Matching powers in a factorization for a hindered plane rotor

(a) A plane rotor has H = −d²/dθ² + V with V = −13/8 + (3/2) cos θ − (17/8) cos 2θ + (1/2) cos 3θ − (1/2) cos 4θ, on 2π-periodic functions and in units of its rotational constant. E₀ is its lowest energy. Choose the factorization so as to cancel as much of V as possible. Does it give E₀ exactly?
(b) As in (a), with V = −2 + (3/2) cos θ − (5/2) cos 2θ + cos 3θ − (1/2) cos 4θ.

Bounds are rounded outwards (lower ones down, upper ones up). Gaps and percentages come from the rounded numbers as printed.

(a) The ground state has no node, so work among states even in θ. With c = cos θ ∈ [−1, 1], V = −4c⁴ + 2c³ − c²/4.

For real W(θ), integrating ‖ψ′ + Wψ‖² by parts gives H = A†A + U, with A = d/dθ + W and U = V + W′ − W². As A†A ≥ 0, E₀ ≥ inf U, and a number lies under U if the difference can be written with no negative term. Take W = (ac + b) sin θ, and cancel the coefficients in U of
  c⁴: a² − 4 = 0, take a = 2
  c³: 2ab + 2 = 4b + 2 = 0, so b = −1/2

With W = (2c − 1/2) sin θ,
  W′ = 4c² − c/2 − 2 and W² = −4c⁴ + 2c³ + 15c²/4 − 2c + 1/4
  U = 3c/2 − 9/4
  U + 15/4 = 3c/2 + 3/2 = (3/2)(c + 1) ≥ 0
so E₀ ≥ −15/4 = −3.75, though not with equality, as U isn't constant.

It pays to cancel less. For W = (8c/5 − 11/10) sin θ,
  W′ = 16c²/5 − 11c/10 − 8/5 and W² = −64c⁴/25 + 88c³/25 + 27c²/20 − 88c/25 + 121/100
  U = −36c⁴/25 − 38c³/25 + 8c²/5 + 121c/50 − 281/100
  U + 71/20 = (c + 1)[(36/25)(c + 2/3)²(1 − c) + (2/5)(c + 1/2)²] ≥ 0
so E₀ ≥ −71/20 = −3.55.

Upper bound. The mean energy of any trial state is at least E₀. Take ψ = 1 − 2c, so that ψ′ = 2 sin θ. Averaging over the normalized measure, ⟨cⁿ⁺²⟩/⟨cⁿ⟩ = (n + 1)/(n + 2) and odd moments vanish, so ⟨c²⟩ = 1/2, ⟨c⁴⟩ = 3/8 and ⟨c⁶⟩ = 5/16. Then
  norm = ⟨4c² − 4c + 1⟩ = 2 + 1 = 3
  kinetic = ⟨−4c² + 4⟩ = −2 + 4 = 2
  potential = ⟨−16c⁶ + 24c⁵ − 13c⁴ + 3c³ − c²/4⟩ = −5 − 39/8 − 1/8 = −10
and E₀ ≤ (2 − 10)/3 = −8/3 < −2.666.

A more flexible state does better. Take ψ = 1 − 4c + 4c², so that ψ′ = (4 − 8c) sin θ. With ⟨c⁸⟩ = 35/128 as well,
  norm = ⟨16c⁴ − 32c³ + 24c² − 8c + 1⟩ = 6 + 12 + 1 = 19
  kinetic = ⟨−64c⁴ + 64c³ + 48c² − 64c + 16⟩ = −24 + 24 + 16 = 16
  potential = ⟨−64c⁸ + 160c⁷ − 164c⁶ + 88c⁵ − 26c⁴ + 4c³ − c²/4⟩ = −35/2 − 205/4 − 39/4 − 1/8 = −629/8
and E₀ ≤ (16 − 629/8)/19 = −501/152 < −3.296.

So −3.550 ≤ E₀ ≤ −3.296, a gap of 9.3% of the zero-point energy (2.74). Numerically (uncertified) E₀ ≈ −3.5100. On the same scale the lower bounds −3.750 and −3.550 miss it by 8.8% and 1.5%, and the upper bounds −2.666 and −3.296 by 31% and 7.8%.

(b) With c = cos θ ∈ [−1, 1], V = −4c⁴ + 4c³ − c² − 3c/2.

Take W = (ac + b) sin θ, and cancel the coefficients in U of
  c⁴: a² − 4 = 0, take a = 2
  c³: 2ab + 4 = 4b + 4 = 0, so b = −1

With W = (2c − 1) sin θ,
  W′ = 4c² − c − 2 and W² = −4c⁴ + 4c³ + 3c² − 4c + 1
  U = 3c/2 − 3
  U + 9/2 = 3c/2 + 3/2 = (3/2)(c + 1) ≥ 0
so E₀ ≥ −9/2 = −4.5, though not with equality, as U isn't constant.

It pays to cancel less. For W = (7c/4 − 7/5) sin θ,
  W′ = 7c²/2 − 7c/5 − 7/4 and W² = −49c⁴/16 + 49c³/10 + 441c²/400 − 49c/10 + 49/25
  U = −15c⁴/16 − 9c³/10 + 559c²/400 + 2c − 371/100
  U + 87/20 = (c + 1)[(c + 2/3)²(103/80 − 15c/16) + (3c/50 + 61/900)] ≥ 0
so E₀ ≥ −87/20 = −4.35.

Upper bound. Take ψ = 1 − 2c, so that ψ′ = 2 sin θ. Averaging over the normalized measure, ⟨cⁿ⁺²⟩/⟨cⁿ⟩ = (n + 1)/(n + 2) and odd moments vanish, so ⟨c²⟩ = 1/2, ⟨c⁴⟩ = 3/8 and ⟨c⁶⟩ = 5/16. Then
  norm = ⟨4c² − 4c + 1⟩ = 2 + 1 = 3
  kinetic = ⟨−4c² + 4⟩ = −2 + 4 = 2
  potential = ⟨−16c⁶ + 32c⁵ − 24c⁴ + 2c³ + 5c² − 3c/2⟩ = −5 − 9 + 5/2 = −23/2
and E₀ ≤ (2 − 23/2)/3 = −19/6 < −3.16.

A more flexible state does better. Take ψ = 1 − 5c + 5c², so that ψ′ = (5 − 10c) sin θ. With ⟨c⁸⟩ = 35/128 as well,
  norm = ⟨25c⁴ − 50c³ + 35c² − 10c + 1⟩ = 75/8 + 35/2 + 1 = 223/8
  kinetic = ⟨−100c⁴ + 100c³ + 75c² − 100c + 25⟩ = −75/2 + 75/2 + 25 = 25
  potential = ⟨−100c⁸ + 300c⁷ − 365c⁶ + 385c⁵/2 − 4c⁴ − 77c³/2 + 14c² − 3c/2⟩ = −875/32 − 1825/16 − 3/2 + 7 = −4349/32
and E₀ ≤ (25 − 4349/32)/(223/8) = −3549/892 < −3.97.

So −4.35 ≤ E₀ ≤ −3.97, a gap of 12% of the zero-point energy (3.17). Numerically (uncertified) E₀ ≈ −4.329. On the same scale the lower bounds −4.50 and −4.35 miss it by 5.4% and 0.66%, and the upper bounds −3.16 and −3.97 by 37% and 11%.